The kinetic energy of nitrogen trifluoride from energy bounds alone

Nitrogen trifluoride, NF₃, has three equal bonds from N, spaced evenly about the z axis at the polar angle ∠FNz, one of them in the yz plane. It has N–F = 1.37 Å and ∠FNz = 64°. Ĥ is the Coulomb Hamiltonian of 12 electrons (22 more are frozen) in 9 orbitals: 4e⁴ 5e⁴ 1a₂² 6a₁² of Hartree–Fock (RHF) in cc-pVDZ, and the 3 virtual combinations closest to the STO-3G space. Its rounded integrals define a finite-basis problem, not the continuum one. Energies are in mEh, with totals counted from E(RHF) = −352.552 Eh. The Fock levels are 4e −738 (98% on F), 5e −680 (98% on F), 1a₂ −679 (100% on F), 6a₁ −555 (52% on N), 6e 307 (62% on N) and 7a₁ 320 (52% on F). Percentages are uncertified weights of orbitals on sets of like atoms and, below, of vectors in excitations i → a of the RHF determinant (only the largest are listed).

ψ is the lowest of 1280 ¹A′ states (in Cs), and A is the kinetic energy, ½Σp² over the 12 active electrons (in Eh). Operators are projected on these states. Enclose ⟨A⟩ in ψ from the concavity of the lowest energy of Ĥ + λA, using a sharp floor under the second level and these trial states, found anew at each λ in fixed orbitals: configuration interaction truncated by excitation rank. Bounds are rounded outwards. Widths are taken from the printed bounds; other table entries, intermediate steps and diagnostics use unrounded values.

As exceptions, the worked example's bounds on ⟨A⟩, its δ, each λ* and ratios quoted in the text come from the printed numbers. The Ritz bound U is rounded up, and Temple's L down.

Shell by shell, RHF gives 4×3.190 (4e) + 4×3.436 (5e) + 2×3.526 (1a₂) + 2×3.006 (6a₁) ≈ 39.57. A's spectrum lies between A₋ = 39.21 and A₊ = 48.88. With ψ as a trial state, the lowest ¹A′ level of Ĥ + λ(A − 39.57) obeys E₀(λ) ≤ E₀(0) + λ(⟨A⟩ − 39.57). So ⟨A⟩ is enclosed by a Ritz bound U ≥ E₀(0) and Temple's L = E − σ²/(β − E) ≤ E₀(±λ), where E and σ are a trial state's mean energy and spread. β is the second level (at λ = 0, 80% 6a₁ → 6e) rounded down, and is proved by an untimed Cholesky factorization after lifting the lowest state. λ is in mEh per Eh.

CISDT (390 functions) has U = −32.10. At λ = 50, L = −29.561 − 26.367²/(440 + 29.561) ≈ −31.05, so ⟨A⟩ ≥ 39.57 + (−31.05 + 32.10)/50 ≈ 39.59. At λ = −20, L = −35.530 − 33.692²/(341 + 35.530) ≈ −38.55, so ⟨A⟩ ≤ 39.57 + (−32.10 + 38.55)/20 ≈ 39.90.
λ | E | σ | β | L | ⟨A⟩
−100 | −76.41 | 48.5 | 176 | −85.71 | ≤ 40.11
−50 | −44.57 | 38.1 | 287 | −48.96 | ≤ 39.91
−20 | −35.53 | 33.7 | 341 | −38.55 | ≤ 39.90
−10 | −33.60 | 32.4 | 356 | −36.30 | ≤ 39.99
−5 | −32.80 | 31.8 | 363 | −35.36 | ≤ 40.23
0 | −32.10 | 31.2 | 370 | −34.54 | –
10 | −30.99 | 30.1 | 385 | −33.18 | ≥ 39.46
20 | −30.21 | 29.1 | 399 | −32.19 | ≥ 39.56
50 | −29.56 | 26.4 | 440 | −31.05 | ≥ 39.59
100 | −32.59 | 22.7 | 505 | −33.56 | ≥ 39.55
200 | −47.80 | 17.7 | 628 | −48.27 | ≥ 39.48

Summed over excited states, the uncertified curvature −E₀″(0) is χ = 2×0.783²/431 (85% 6a₁ → 7a₁) + 2×0.264²/494 (61% 5e → 6e) + 2×0.382²/585 (64% 4e → 6e) + … ≈ 0.00385. If the uncertainty δ = U − L(0) = 2.44 and χ stayed constant, ±λ would give a width of 2δ/λ + χλ, which is least, 0.27, at λ* = √(4.88/0.00385) ≈ 36. Of the actual 0.31, rounding aside, about 52% comes from the errors of L, 40% from curvature and the rest from the error of U. Upper bounds E cannot replace L: doing so at λ = ±1 would claim [39.6979, 39.7017], and miss the true 39.7030.

For each trial space, trying round λ in a range set by λ*, the excitation gap and A's spread, and with the width in units of 0.138, the distance from RHF's 39.565 to the uncertified true 39.703:
trial | dimension | ms each | δ | λ* | best λ tried | lower | upper | width
RHF | 1 | <0.1 | 110 | 240 | 500, −100 | A₋ | 42.4 | 23
CISD | 100 | 0.5 | 6.9 | 60 | 100, −50 | 39.52 | 40.08 | 4.1
CISDT | 390 | 5 | 2.4 | 36 | 50, −20 | 39.59 | 39.90 | 2.2
CISDTQ | 873 | 44 | 0.054 | 5.3 | ±5 | 39.683 | 39.725 | 0.30
CISDTQ5 | 1188 | 130 | 0.0037 | 1.4 | ±1 | 39.697 | 39.709 | 0.087

From CISDT to CISDTQ5, δ shrinks 650-fold and the width 26-fold. The RHF value, 39.5651, is first excluded by CISDT, and CISDTQ5 proves that correlation in this space raises ⟨A⟩ by 0.131 to 0.144 Eh. Of the uncertified shift, 0.138, changes of occupation (chiefly 4e −0.009, 5e −0.019, 6a₁ −0.024, 6e +0.039 and 7a₁ +0.017) supply 0.077. The other 0.061 is off-diagonal, A_pq times the density matrix, with its largest term from 6a₁–7a₁ (2×0.541×0.0497 ≈ 0.054).

Varying N–F, with new orbitals but λ kept near its best value above, CISDTQ5 gives:
N–F | RHF value | β − U | δ | λ | lower | upper
1.20 Å | 40.49 | 572 | 0.00078 | ±1 | 40.5571 | 40.5608
1.37 Å | 39.57 | 402 | 0.0037 | ±1 | 39.697 | 39.709
1.60 Å | 38.13 | 250 | 0.024 | ±2 | 38.397 | 38.433
1.80 Å | 35.96 | 191 | 3.3 | ±5 | 35.7 | 37.2
2.20 Å | 33.74 | 110 | 120 | ±5 | 11 | 60

So ⟨A⟩ falls at each step up to 1.80 Å.